Glauber dynamics of the Ising antiferromagnet in a field on the dice lattice

Every site of the dice lattice (each hub site has 6 neighbours; each rim site has 3 neighbours) has a spin + or −. A configuration's weight has a factor 2/3 per bond with equal spins and 5 per +. At rate 1 each site is redrawn given the rest. Bound the generator's least nonzero decay rate Δ, for all large periodic systems whose sides are multiples of 6 cells.

All bounds and ranges are rounded outwards (lower limits down, upper ones up). The percentage width comes from the printed bounds.

Dobrushin's bound. A one-site difference between two coupled copies heals at rate 1. It spreads to a neighbour no faster than its influence, the total variation by which it changes that neighbour's law. So Δ ≥ 1 − Σ influence. Throughout, outside neighbours are treated as independent, even if shared or adjacent, which only adds cases. A site's law, as one neighbour (the partner) changes, with one row for each value of its odds:
other neighbours | odds +:− without the partner | P(+) if the partner is +, − | influence (decimals rounded up)
hub site:
+++++ | 160:243 | 320/1049, 80/161 | 0.1919
++++− | 40:27 | 80/161, 20/29 | 900/4669
+++−− | 10:3 | 20/29, 5/6 | 25/174
++−−− | 15:2 | 5/6, 45/49 | 25/294
+−−−− | 135:8 | 45/49, 405/421 | 900/20629
−−−−− | 1215:32 | 405/421, 3645/3709 | 0.0208
rim site:
++ | 20:9 | 40/67, 10/13 | 150/871
+− | 5:1 | 10/13, 15/17 | 25/221
−− | 45:4 | 15/17, 135/143 | 150/2431
With the largest influences rounded up, weighting hub and rim sites 4:3 multiplies each term by the neighbour's weight over the site's, and 1 − max((9/2)·150/871, 4·0.1928) gives Δ ≥ 196/871.

Pairs. Minus the generator is a sum H of projectors hₓ = 1 − (conditional average over site x), which commute unless adjacent, so H² ≥ H + Σ{h,h′} over bonds. Also {h,h′} ≥ −c(th + h′/t) for any t > 0, with c the two sites' maximal correlation given the rest. The largest distinct values:
their odds without each other | joint weights | c²
160:243, 20:9 | [[3200,2160], [7290,2187]] | 0.033038
160:243, 5:1 | [[1600,480], [3645,486]] | 0.021702
40:27, 20:9 | [[800,540], [810,243]] | 243000²/(1340·1053·1610·783) = 0.033196
40:27, 5:1 | [[400,120], [405,54]] | 27000²/(520·459·805·174) = 0.021806
10:3, 20:9 | [[200,135], [90,27]] | 6750²/(335·117·290·162) = 0.024744
10:3, 5:1 | [[100,30], [45,6]] | 750²/(130·51·145·36) = 0.016253
So c ≤ 0.1822. Then weighting hub and rim sites 7:5 multiplies each term by the neighbour's weight over the site's, and 1 − max((30/7)·0.1822, (21/5)·0.1822) gives Δ ≥ 0.219.

The coefficient of h may depend on the other sites, which h leaves alone. An exact check shows {h,h′} + ah + a′h′ ≥ 0 with these a, listed by the site's odds without its partner, for partner +, −:
hub site: 160:243 → 0.11, 0.12; 40:27 → 0.11, 0.16; 10:3 → 0.09, 0.17; 15:2 → 0.06, 0.16; 135:8 → 0.03, 0.13; 1215:32 → 0.02, 0.11
rim site: 20:9 → 0.22, 0.38; 5:1 → 0.15, 0.29; 45:4 → 0.08, 0.22
Over its bonds, a site's a add up, for example, to 6·0.11 = 0.66 amid ++++++ (hub); 0.12 + 5·0.11 = 0.67 amid +++++− (hub); 2·0.16 + 4·0.09 = 0.68 amid ++++−− (hub); 3·0.17 + 3·0.06 = 0.69 amid +++−−− (hub); 4·0.16 + 2·0.03 = 0.7 amid ++−−−− (hub); 3·0.22 = 0.66 amid +++ (rim); 0.38 + 2·0.15 = 0.68 amid ++− (rim); 2·0.29 + 0.08 = 0.66 amid +−− (rim). The largest possible sum is 0.7, so Δ ≥ 0.3.

Clusters. A semidefinite program shares the products in H² among the bonds and the connected sets of k sites, so that each set's Σb{h,h′} + Σah is ≥ 0 for every boundary. Then Δ ≥ 1 − Σa, summed over the sets that contain a site.
k | shapes | boundary cases | Δ ≥ (each a constant) | Δ ≥ (each a depends on the neighbours) | unknowns in the latter | seconds
2 | 1 | 18 | 0.226 | 0.348 | 18 | 0.03
3 | 2 | 90 | 0.288 | 0.364 | 61 | 0.2
4 | 4 | 339 | 0.351 | 0.377 | 136 | 4
Without the positive products of non-neighbours, k = 4 gives 0.357.

Upper bound. Δ ≤ ⟨H²⟩/⟨H⟩ for any test function. Take Σεₓuₓ, with u = 1, −1 on +, − and ε alternating in sign, of size 4:3 on hub and rim sites. With dₓ = hₓuₓ, the ratio is 1 + 2Σ_bonds Re(ε*ε′)⟨dd′⟩/Σ_sites |ε|²⟨d²⟩. Each average lies between its extremes over all boundary conditions of a surrounding patch:
patch | ⟨d²⟩ hub | ⟨d²⟩ rim | ⟨dd′⟩ | Δ ≤
9 sites (0.03 s) | 0.752 to 0.894 | 0.482 to 0.856 | 0.081 to 0.147 | 0.608
14 sites (0.04 s) | 0.769 to 0.88 | 0.504 to 0.733 | 0.084 to 0.138 | 0.557
20 sites (0.9 s) | 0.8 to 0.876 | 0.543 to 0.662 | 0.09 to 0.109 | 0.501
Per cell, the last is 1 + (−144·0.09)/(16·0.876 + 18·0.662). So 0.377 ≤ Δ ≤ 0.501, a width of 25% of the upper bound.